An angle-dependent inverse-square term in two dimensions

(a) In polar coordinates in two dimensions, let K = −∇² − 1/r + V(θ)/r² with V = 2 − (1/2) cos 2θ (ħ²/2m = 1). Decide whether K is bounded below, and if so enclose its lowest energy E₀.
(b) As in (a), with V = 3 − 4 cos 2θ.
(c) As in (a), with V = 7 − 9 cos 2θ.

Bounds are rounded outwards (lower ones down, upper ones up). Gaps and percentages come from the rounded numbers as printed.

(a) Let Λ be the lowest level of the angular operator H = −d²/dθ² + V. The radial problem has Λ/r², so by Hardy's inequality K is bounded below if Λ > 0, and not if Λ < 0. The ground state of H has no node, so work among states even in θ. With c = cos θ ∈ [−1, 1], V = 5/2 − c².

For real W(θ), integrating ‖ψ′ + Wψ‖² by parts gives H = A†A + U, with A = d/dθ + W and U = V + W′ − W². As A†A ≥ 0, Λ ≥ inf U, and a number lies under U if the difference can be written with no negative term. With W = ac sin θ, U = a²c⁴ + (−a² + 2a − 1)c² + 5/2 − a, and inf U is largest near a = 0.475. For W = (c/2) sin θ,
  W′ = c² − 1/2 and W² = c²/4 − c⁴/4
  U = c⁴/4 − c²/4 + 2
  U − 31/16 = c⁴/4 − c²/4 + 1/16 = (1/4)(c² − 1/2)² ≥ 0
so Λ ≥ 31/16 = 1.9375.

Take ψ = 1 + c²/4, so that ψ′ = −(c/2) sin θ. Averaging over the normalized measure, ⟨cⁿ⁺²⟩/⟨cⁿ⟩ = (n + 1)/(n + 2) and odd moments vanish, so ⟨c²⟩ = 1/2, ⟨c⁴⟩ = 3/8 and ⟨c⁶⟩ = 5/16. Then
  norm = ⟨c⁴/16 + c²/2 + 1⟩ = 3/128 + 1/4 + 1 = 163/128
  kinetic = ⟨−c⁴/4 + c²/4⟩ = −3/32 + 1/8 = 1/32
  potential = ⟨−c⁶/16 − 11c⁴/32 + c²/4 + 5/2⟩ = −5/256 − 33/256 + 1/8 + 5/2 = 317/128
and Λ ≤ (1/32 + 317/128)/(163/128) = 321/163 < 1.96933.

So K is bounded below. Its Friedrichs extension has E₀ = −1/(1 + 2√Λ)², which increases with Λ: E₀ ≥ −1/(1 + 2√(31/16))² = −1/(1 + √31/2)² > −0.06985 and E₀ ≤ −1/(1 + 2√(321/163))² < −0.06901.

So −0.06985 ≤ E₀ ≤ −0.06901, a gap of 1.2% of the binding energy. Numerically (uncertified) E₀ ≈ −0.069020. On the same scale the lower bound misses it by 1.2%, and the upper by 0.014%.

(b) With c = cos θ ∈ [−1, 1], V = 7 − 8c².

With W = (bc³ + ac) sin θ, U = b²c⁸ + (2ab − b²)c⁶ + (a² − 2ab + 4b)c⁴ + (−a² + 2a − 3b − 8)c² + 7 − a, and inf U is largest near a = 3.47 and b = −1.09. For W = (7c/2 − 9c³/8) sin θ,
  W′ = −9c⁴/2 + 83c²/8 − 7/2 and W² = −81c⁸/64 + 585c⁶/64 − 161c⁴/8 + 49c²/4
  U = 81c⁸/64 − 585c⁶/64 + 125c⁴/8 − 79c²/8 + 7/2
  U − 11/8 = (1 − c²)[(c² − 2/3)²(35/16 − 81c²/64) + 4(c² − 205/384)² + 157/12288] ≥ 0
so Λ ≥ 11/8 = 1.375.

Take ψ = 1 + 3c² + 2c⁴, so that ψ′ = (−8c³ − 6c) sin θ. Averaging over the normalized measure, ⟨cⁿ⁺²⟩/⟨cⁿ⟩ = (n + 1)/(n + 2) and odd moments vanish, so ⟨c²⟩ = 1/2, ⟨c⁴⟩ = 3/8, ⟨c⁶⟩ = 5/16, ⟨c⁸⟩ = 35/128 and ⟨c¹⁰⟩ = 63/256. Then
  norm = ⟨4c⁸ + 12c⁶ + 13c⁴ + 6c² + 1⟩ = 35/32 + 15/4 + 39/8 + 3 + 1 = 439/32
  kinetic = ⟨−64c⁸ − 32c⁶ + 60c⁴ + 36c²⟩ = −35/2 − 10 + 45/2 + 18 = 13
  potential = ⟨−32c¹⁰ − 68c⁸ − 20c⁶ + 43c⁴ + 34c² + 7⟩ = −63/8 − 595/32 − 25/4 + 129/8 + 17 + 7 = 237/32
and Λ ≤ (13 + 237/32)/(439/32) = 653/439 < 1.48748.

So K is bounded below. Its Friedrichs extension has E₀ = −1/(1 + 2√Λ)², which increases with Λ: E₀ ≥ −1/(1 + 2√(11/8))² = −1/(1 + √22/2)² > −0.08937 and E₀ ≤ −1/(1 + 2√(653/439))² < −0.08454.

So −0.08937 ≤ E₀ ≤ −0.08454, a gap of 5.7% of the binding energy. Numerically (uncertified) E₀ ≈ −0.084600. On the same scale the lower bound misses it by 5.6%, and the upper by 0.071%.

(c) With c = cos θ ∈ [−1, 1], V = 16 − 18c².

With W = (bc³ + ac) sin θ, U = b²c⁸ + (2ab − b²)c⁶ + (a² − 2ab + 4b)c⁴ + (−a² + 2a − 3b − 18)c² + 16 − a, and inf U is largest near a = 5.76 and b = −1.90. For W = (6c − 13c³/6) sin θ,
  W′ = −26c⁴/3 + 37c²/2 − 6 and W² = −169c⁸/36 + 1105c⁶/36 − 62c⁴ + 36c²
  U = 169c⁸/36 − 1105c⁶/36 + 160c⁴/3 − 71c²/2 + 10
  U − 11/6 = (1 − c²)[(c² − 2/3)²(425/27 − 169c²/36) + 4(c² − 115/216)² + 431/11664] ≥ 0
so Λ ≥ 11/6 > 1.83333.

Take ψ = 1 + 3c² + 16c⁴, so that ψ′ = (−64c³ − 6c) sin θ. Averaging over the normalized measure, ⟨cⁿ⁺²⟩/⟨cⁿ⟩ = (n + 1)/(n + 2) and odd moments vanish, so ⟨c²⟩ = 1/2, ⟨c⁴⟩ = 3/8, ⟨c⁶⟩ = 5/16, ⟨c⁸⟩ = 35/128 and ⟨c¹⁰⟩ = 63/256. Then
  norm = ⟨256c⁸ + 96c⁶ + 41c⁴ + 6c² + 1⟩ = 70 + 30 + 123/8 + 3 + 1 = 955/8
  kinetic = ⟨−4096c⁸ + 3328c⁶ + 732c⁴ + 36c²⟩ = −1120 + 1040 + 549/2 + 18 = 425/2
  potential = ⟨−4608c¹⁰ + 2368c⁸ + 798c⁶ + 548c⁴ + 78c² + 16⟩ = −1134 + 1295/2 + 1995/8 + 411/2 + 39 + 16 = 187/8
and Λ ≤ (425/2 + 187/8)/(955/8) = 1887/955 < 1.97592.

So K is bounded below. Its Friedrichs extension has E₀ = −1/(1 + 2√Λ)², which increases with Λ: E₀ ≥ −1/(1 + 2√(11/6))² = −1/(1 + √66/3)² > −0.07274 and E₀ ≤ −1/(1 + 2√(1887/955))² < −0.06884.

So −0.07274 ≤ E₀ ≤ −0.06884, a gap of 5.6% of the binding energy. Numerically (uncertified) E₀ ≈ −0.069070. On the same scale the lower bound misses it by 5.3%, and the upper by 0.33%.